Casimir bounds for Mn₇ as a 7-site fragment of the triangular lattice

Sites 1, 2, 4, 6, 7 are Mn⁴⁺ (s = 3/2); sites 3, 5 are Mn³⁺ (s = 2). H = Σ J Sᵢ·Sⱼ over 8 bonds (model values, cm⁻¹):
J = 40 on 2–3, 3–4, 4–5, 5–6, 5–7
J = 10 on 1–2, 6–7
J = −8 on 3–5
Bound E₀, the lowest of its 25,600 energies, by splitting H into solvable pieces.

Bounds, including those in the coupled state's steps, are rounded outwards (lower ones down, upper ones up). Gaps, the slack and its shares come from the printed numbers.

If H is a sum of pieces, E₀ is at least the sum of their lowest eigenvalues. S(A) sums the spins on the sites A, so S(A)² = Σ s(s+1) + 2Σ Sᵢ·Sⱼ. Two such spins of sizes a and b, coupled to c (written a ⊗ b → c), have S(A)·S(B) = [c(c+1) − a(a+1) − b(b+1)]/2. Images are under (6 7).

Minimizing each bond, E₀ ≥ −2×10×(3/2)×(3/2 + 1) − 5×40×(3/2)×(2 + 1) − 8×2×2 = −1007. That would need S₅·S(4,6,7) = −3×4.5 = −13.5, below its minimum −11.

A star is a site with some of its neighbours. A linear program shares the couplings among stars:
  30 S₅·S(4,6,7) ≥ −30×2×(9/2 + 1) = −330
  10 S₂·S(1,3) ≥ −10×(3/2)×(7/2 + 1) = −67.5
  30 S₃·S(2,4) ≥ −30×2×(3 + 1) = −240
  10 S₄·S(3,5) ≥ −10×(3/2)×(4 + 1) = −75
  5 S₅·S(6,7) ≥ −5×2×(3 + 1) = −40
  5 S₆·S(5,7) ≥ −5×(3/2)×(7/2 + 1) = −33.75; likewise S₇·S(5,6)
  −8 S₃·S₅ ≥ −8×2×2 = −32
Pairs in several pieces get their full J: 30 + 10 = 40 on 2–3, 3–4, 4–5; 30 + 2×5 = 40 on 5–6; 2×5 = 10 on 6–7 (and pairs equivalent by symmetry). So E₀ ≥ −330 − 67.5 − 240 − 75 − 40 − 2×33.75 − 32 = −852. No weights do better: ⟨Sᵢ·Sⱼ⟩ = −3.25 on 1–2; −3.5 on 2–3; −4.5 on 3–4; 4 on 3–5; −3 on 4–5; −4 on 5–6, 5–7; −2.75 on 6–7 obeys all such inequalities at this energy. But it makes S(5,6,7)² = 13.5 + 2×(−2×4 − 2.75) = −8, below its minimum 0.

Adding triangles:
  30 S₅·S(4,6,7) ≥ −30×2×(9/2 + 1) = −330
  10 S₂·S(1,3) ≥ −10×(3/2)×(7/2 + 1) = −67.5
  30 S₃·S(2,4) ≥ −30×2×(3 + 1) = −240
  10 S₄·S(3,5) ≥ −10×(3/2)×(4 + 1) = −75
  5 S(5,6,7)² ≥ 0
  −8 S₃·S₅ ≥ −8×2×2 = −32
Pairs in several pieces get their full J: 30 + 10 = 40 on 2–3, 3–4, 4–5, 5–6. Subtract the squares' s(s+1) terms, 5×6 + 10×3.75 = 67.5. So E₀ ≥ −330 − 67.5 − 240 − 75 − 32 − 67.5 = −812.

S(A)², S(B)² and S(A)·S(B) commute, so mixed pieces are solvable too, bonded or not:
  30 S₅·S(4,6,7) + 2 S(4,6,7)² is least at 2 ⊗ 9/2 → 5/2: 30×(−11) + 2×24.75 = −280.5
  10 S₂·S(1,3) ≥ −10×(3/2)×(7/2 + 1) = −67.5
  30 S₃·S(2,4) ≥ −30×2×(3 + 1) = −240
  10 S₄·S(3,5) − 4 S(3,5)² is least at 3/2 ⊗ 4 → 5/2: 10×(−7.5) − 4×20 = −155
  10 S₅·S(6,7) + 3 S(6,7)² is least at 2 ⊗ 3 → 1: 10×(−8) + 3×12 = −44
  −4 S₄·S₆ ≥ −4×(3/2)×(3/2) = −9; likewise S₄·S₇
Pairs in several pieces get their full J: 30 + 10 = 40 on 2–3, 3–4, 4–5, 5–6; 4 − 4 = 0 on 4–6; 6 + 4 = 10 on 6–7 (and pairs equivalent by symmetry). Subtract the squares' s(s+1) terms, −8×6 + 12×3.75 = −3. So E₀ ≥ −280.5 − 67.5 − 240 − 155 − 44 − 2×9 + 3 = −802.

Any state's mean energy bounds E₀ from above. A collinear state with 2, 4, 6, 7 down frustrates 6–7 and gives −5×120 − 32 − 22.5 + 22.5 = −632. In a coupled state Sᵢ acts as gᵢS(A) (projection theorem), with g = 1 at first. Joining A to B adds the energy K times the product S(A)·S(B), where K = Σ J gᵢgⱼ over the bonds between them:
  Align S(1,3) to 7/2: g = 3/7 for s = 3/2 and 4/7 for s = 2.
  Align S(4,6,7) to 9/2: g = 1/3, inner bonds 10×2.25 = 22.5.
  S(4,6,7) with S₅, 9/2 ⊗ 2 → 5/2: product (8.75 − 24.75 − 6)/2 = −11, K = 3×40×(1/3) = 40, energy −440; g scales by (24.75 − 11)/8.75 = 11/7 and −4/7.
  S₂ with S(4,5,6,7), 3/2 ⊗ 5/2 → 4: product (20 − 3.75 − 8.75)/2 = 3.75, K = 0, energy 0; g scales by (3.75 + 3.75)/20 = 3/8 and 5/8.
  S(1,3) with S(2,4,5,6,7), 7/2 ⊗ 4 → 1/2: product (0.75 − 15.75 − 20)/2 = −17.5, K = 10×(3/8)×(3/7) + 40×(3/8)×(4/7) + 40×(55/168)×(4/7) − 8×(−5/14)×(4/7) = 11345/588, energy < −337.64.
So E₀ ≤ 22.5 − 440 − 337.64 = −755.14, with S = 1/2.

method | certified E₀ | relative gap to −770.98
8 bonds | ≥ −1007.00 | 31%
+ 19 stars | ≥ −852.00 | 11%
+ 2 triangles | ≥ −812.00 | 5.3%
7 pieces as above | ≥ −802.00 | 4.0%
SDP, ⟨O†O⟩ ≥ 0 for O linear in the spins (16 moments, <0.1 s) | ≥ −996.69 | 29%
SDP, O quadratic (167 moments, <0.1 s) | ≥ −772.72 | 0.23%
collinear | ≤ −632.00 | 18%
coupled | ≤ −755.14 | 2.1%
diagonalization (blocks ≤ 560, 0.3 s) | −770.99 to −770.98 | 0

Uncertified ⟨Sᵢ·Sⱼ⟩, averaged over images, in the ground state (coupled state in brackets): −2.69 (−2.81) on 1–2, −3.91 (−3.75) on 2–3, −3.72 (−3.27) on 3–4, 3.49 (3.57) on 3–5, −3.36 (−3.67) on 4–5, −3.73 (−3.67) on 5–6, 2.25 (2.25) on 6–7. The last split's slack, −770.98 + 802 = 31.02, divides among its pieces by how far their means in that state (from unrounded correlations) exceed their minima:
piece | mean | minimum | share with images
30 S₃·S(2,4) | −229 | −240 | 35%
10 S₄·S(3,5) − 4 S(3,5)² | −146.8 | −155 | 26%
10 S₅·S(6,7) + 3 S(6,7)² | −38.7 | −44 | 17%
30 S₅·S(4,6,7) + 2 S(4,6,7)² | −276.5 | −280.5 | 13%
10 S₂·S(1,3) | −66.0 | −67.5 | 5%
−4 S₄·S₆ | −8.50 | −9 | 3%
Rounding makes the shares total 99%.

Diagonalization finds S = 1/2 for the ground state. It puts other total spins, led by 3/2, above −765.00, so at least 5.98 cm⁻¹ higher.